The best shape of cluster for the spinless t–V model on the diamond lattice at n = 1/6

Spinless fermions move on an infinite three-dimensional lattice with sites A and B in each cell. Each cell's bonds, with the far end's cell offset in brackets, are A–B, B–A(1,0,0), B–A(0,1,0), B–A(0,0,1). Each site has four bonds.

  H = Σ_bonds [−t T_ij + V n_i n_j],

with T_ij = c†_i c_j + h.c. and n_i = c†_i c_i. Here t = 1 and V = −0.5. There are n = 1/6 fermions per site, or 1/3 per cell, and e is the ground-state energy per site.

Which of these clusters of eight sites gives the highest lower bound on e? Sites are named by position, so B100 is site B of cell (1,0,0).
  (a) A010 B010 A011 B011 A020 B101 B110 A111
  (b) A010 B010 A011 B011 A020 B101 A110 A111
  (c) A000 B000 A001 B001 A010 B010 A100 A101
  (d) A001 B001 A002 B010 A011 B011 A101 A110
  (e) A000 B000 A001 B001 A010 B010 A100 B100
  (f) A011 B011 A012 A021 B101 B110 A111 B111
  (g) A001 B001 A010 B010 A011 B100 A101 A110
  (h) A011 B011 B100 A101 B101 A110 B110 A111
  (i) B000 A001 B001 A010 B010 B100 A101 A110

Bounds are rounded outwards (lower ones down, upper ones up). Gaps come from the printed numbers.

Averaging a ground state over the lattice's symmetries keeps its energy and gives equivalent terms equal means. All sites are equivalent. So if a cluster operator h has the same total coefficient, for each type of term, as one cell of H − μ Σ n_i, then 2e − (1/3)μ = ⟨h⟩, which is at least the lowest level λ of h over all sectors of particle number. Each bound has its own best μ, and a cluster's means refer to a mixture of the lowest states of h with the right density. A cell has four bonds, so with the sites numbered as listed, equal weights are:
cluster | bonds | shape | weight of a bond | of a site
(a) | 12 23 25 34 48 68 78 | tree | 4/7 | 1/4
(b) | 12 23 25 27 34 48 68 | tree | 4/7 | 1/4
(c) | 12 23 25 27 34 48 56 | tree | 4/7 | 1/4
(d) | 12 23 25 27 45 48 56 | tree | 4/7 | 1/4
(e) | 12 23 25 27 34 56 78 | tree | 4/7 | 1/4
(f) | 12 23 24 27 57 67 78 | tree | 4/7 | 1/4
(g) | 12 25 27 34 45 48 67 68 | 6-ring, two dangling sites | 1/2 | 1/4
(h) | 12 28 34 36 45 58 67 78 | 6-ring, two dangling sites | 1/2 | 1/4
(i) | 12 14 23 37 45 58 67 68 | 8-ring | 1/2 | 1/4

Upper bounds come from trial states. Uncorrelated sites, filled at random, have energy −1/36. A Hartree–Fock state with about equal densities on all sites gives e ≤ −0.4798. Separate rods holding 19/24 of the bonds, in matrix-product states of bond dimension 50, give e ≤ −0.4268. A gap is the distance from a lower bound to −0.4798, relative to the energy −1/36 + 0.4798 ≈ 0.4520 gained over the uncorrelated sites.

Each bound is at its best μ. N lists the particle numbers in one optimal mixture, with uncertified probabilities.
cluster | equal weights | optimized weights | gap | N | seconds
(a) | −0.7297 | −0.6436 | 36% | 1 (0.67), 2 (0.33) | <0.1
(b) | −0.7512 | −0.6398 | 35% | 1 (0.67), 2 (0.33) | 0.1
(c) | −0.7494 | −0.6313 | 34% | 1 (0.694), 2 (0.293), 4 (0.013) | 0.2
(d) | −0.7684 | −0.6277 | 33% | 1 (0.67), 2 (0.33) | 0.2
(e) | −0.7334 | −0.6230 | 32% | 1 (0.85), 3 (0.12), 4 (0.03) | 0.1
(f) | −0.7960 | −0.6184 | 31% | 1 (0.67), 2 (0.33) | 0.1
(g) | −0.6673 | −0.6205 | 31% | 1 (0.76), 2 (0.15), 3 (0.09) | 0.1
(h) | −0.6570 | −0.6284 | 33% | 1 (0.67), 2 (0.32), 3 (0.01) | 0.2
(i) | −0.6269 | −0.6269 | 33% | 1 (0.83), 3 (0.17) | <0.1

Cluster (f) is best after optimization, while with equal weights (i) is best. More bonds do not settle it: (g) has 8, against 7 in (f). Reweighting helps (f) most, by 0.1776.

The weights of (a), at μ = −3.39, round to
  h = −1.4(T_12 + T_25 + T_68 + T_78)/4 − 1.67(T_23 + T_48)/2 − 0.93 T_34 − 1.28(n_1 n_2 + n_2 n_5 + n_6 n_8 + n_7 n_8)/4 − 0.41(n_2 n_3 + n_4 n_8)/2 − 0.31 n_3 n_4 + 0.98(n_1 + n_5 + n_6 + n_7)/4 + 2.71(n_2 + n_8)/2 + 3.09(n_3 + n_4)/2.
With 0, 1, 2, … fermions the lowest levels are about 0.00, −0.157, −0.157, 0.003, 0.16, 0.40, 1.03, 2.42, 4.78. The proved minimum gives e ≥ [−0.1573 − 3.39 × 1/3]/2 ≥ −0.6437. A separate certificate, not shown, has less rounded coefficients, and its own minimum over all particle numbers gives −0.6436.

The weights of (g), at μ = −2.8, round to
  h = −(T_12 + T_34)/2 − 1.46(T_25 + T_45)/2 − 0.81(T_27 + T_48)/2 − 0.73(T_67 + T_68)/2 − 0.94(n_1 n_2 + n_3 n_4)/2 − 0.78(n_2 n_5 + n_4 n_5)/2 − 0.17(n_2 n_7 + n_4 n_8)/2 − 0.11(n_6 n_7 + n_6 n_8)/2 + 0.64(n_1 + n_3)/2 + 2.55(n_2 + n_4)/2 + 1.07 n_5 + 0.43 n_6 + 0.91(n_7 + n_8)/2.
The levels are about 0.00, −0.307, −0.310, −0.308, −0.02, 0.26, 1.12, 2.08, 3.60. The proved minimum gives e ≥ [−0.3099 − 2.8 × 1/3]/2 ≥ −0.6217. A separate certificate with less rounded coefficients gives −0.6205.

For (f), at μ = −2.75, h is the sum over rows of the coefficient times the average of the operators.
operators | equal share | mean at equal shares (uncertified) | optimized coefficient, rounded
T_ij, total −4:
  T_12, T_23, T_24, T_57, T_67, T_78 | 6/7 | 0.37 | −2.69
  T_27 | 1/7 | 0.52 | −1.31
n_i n_j, total −2:
  n_1 n_2, n_2 n_3, n_2 n_4, n_5 n_7, n_6 n_7, n_7 n_8 | 6/7 | 0.003 | −2.14
  n_2 n_7 | 1/7 | 0.09 | 0.14
n_i, total 5.5:
  n_1, n_3, n_4, n_5, n_6, n_8 | 3/4 | 0.09 | 1.2
  n_2, n_7 | 1/4 | 0.39 | 4.3
The levels are about 0.00, −0.320, −0.320, −0.20, −0.10, 0.02, 0.12, 0.76, 3.50. The proved minimum gives e ≥ [−0.3201 − 2.75 × 1/3]/2 ≥ −0.6184. Equal weights let ⟨n_2⟩ exceed ⟨n_1⟩ by 0.30, and the optimum brings both to about 0.17.

The gap 0.1386 of (f) splits among the terms of H by the difference of their uncertified means:
term | coefficient per site | mean in the bound | in the best trial state | part of the gap
T_ij | −2 | 0.307 | 0.233 | 0.148
n_i n_j | −1 | 0.005 | 0.014 | −0.009

Two shapes can share H, each adding its own λ. Pairing (f) with (a), (b), (c), (d), (e), (g), (h) or (i) gains nothing at this precision.

Result: −0.6184 ≤ e ≤ −0.4798, a gap of 31%. The lower bound comes from cluster (f), as worked above.

With V set to zero, the optimized bounds become (a) −0.6412, (b) −0.6372, (c) −0.6276, (d) −0.6240, (e) −0.6184, (f) −0.6138, (g) −0.6149, (h) −0.6245 and (i) −0.6179, so the lead is unchanged.